The spin of five strongly repelling electrons on a seven-site cluster with 10 bonds

The seven sites have one orbital each, and the 10 bonds are 1–2–3–4–5–6, 1–6, 1–7, 2–5, 3–6 and 4–7. The Hamiltonian is H = −t Σ hᵢⱼ + U Σ nᵢ↑nᵢ↓, where hᵢⱼ = Σσ (c†ᵢσ cⱼσ + h.c.) hops along a bond. Here t = 1, so energies are in units of t.

This finite Hubbard model holds five electrons, and E(S) is its lowest energy with total spin S. Which spin does the ground state have at large U, and from which U on can that be proved?

Each U that suffices for the proof is rounded up, and any U up to which a trial state wins is rounded down. Ratios come from the printed numbers.

The one-electron levels are −2.90321, −0.80606, −0.73205, 0 (twice), 1.70928 and 2.73205. The fully polarized state fills the lowest five, for an energy of −4.4413 at any U. Let T be the hopping, P project on states with no doubly occupied site, and Q = 1 − P. At U = ∞ only PTP is left.

S | multiplets in P | in Q | lowest of T | lowest of PTP
1/2 | 105 | 385 | −8.1506 | −4.0946
3/2 | 84 | 140 | −7.3445 | −4.3006
5/2 | 21 | 0 | −4.4413 | −4.4413

The sextet wins at U = ∞, and since that state feels no repulsion, its energy E* ≈ −4.4413 is an upper bound at every U. For another spin, let γ be the height of PTP above E*, and κ the depth of T below E*, so that Q(H − E*)Q ≥ U − κ. With B = QTP, the Schur complement shows that this spin lies above E* once U > κ + ‖B(PTP − E*)⁻¹B†‖, and more crudely once U > κ + ‖B‖²/γ. For S = 3/2 the crude value is about 2.9032 + 14.61/0.1407. Keeping all of QHQ gives the exact U at which the spin passes E*. Each value is rounded up and verified (0.1 s in all), and covers every larger U.

S | κ | γ | ‖B‖² | U that suffices: crude | with the resolvent | with all of QHQ
1/2 | 3.7093 | 0.3467 | 20.54 | 63.0 | 29.8 | 24.3
3/2 | 2.9032 | 0.1407 | 14.61 | 107 | 55.8 | 51.7

So the ground state is a sextet for every U ≥ 51.7. The crude test asks for 2.1 times that, and the resolvent for 1.08 times. A trial state with S = 3/2 beats E* at U = 51.6 and below. Uncertified values of E(S) − E*, for the spins that depend on U, are:

U | S = 1/2 | S = 3/2
2 | −2.205 | −1.959
5 | −1.108 | −1.135
10 | −0.469 | −0.569
20 | −0.075 | −0.222
50 | 0.184 | −0.005
100 | 0.270 | 0.068
200 | 0.308 | 0.105

Other electron numbers N < 7 go the same way.

N | E* | other S | κ | γ | ‖B‖² | U with the resolvent | with all of QHQ
2 | −4.9199 (S = 0) | 1 | −1.2106 | 1.2106 | 0.00 | 0 | 0
3 | −5.2241 (S = 1/2) | 3/2 | −0.7828 | 0.7828 | 0.00 | 0 | 0
4 | −5.3167 (S = 1) | 0 | 2.1018 | 0.6494 | 18.93 | 17.6 | 12.3
4 | the same | 2 | −0.8754 | 0.8754 | 0.00 | 0 | 0
6 | −2.8554 (S = 2) | 0 | 6.0272 | 0.2411 | 24.25 | 49.8 | 42.9
6 | the same | 1 | 5.2952 | 0.0691 | 20.33 | 94.2 | 88.1
6 | the same | 3 | −0.1234 | 0.1234 | 0.00 | 0 | 0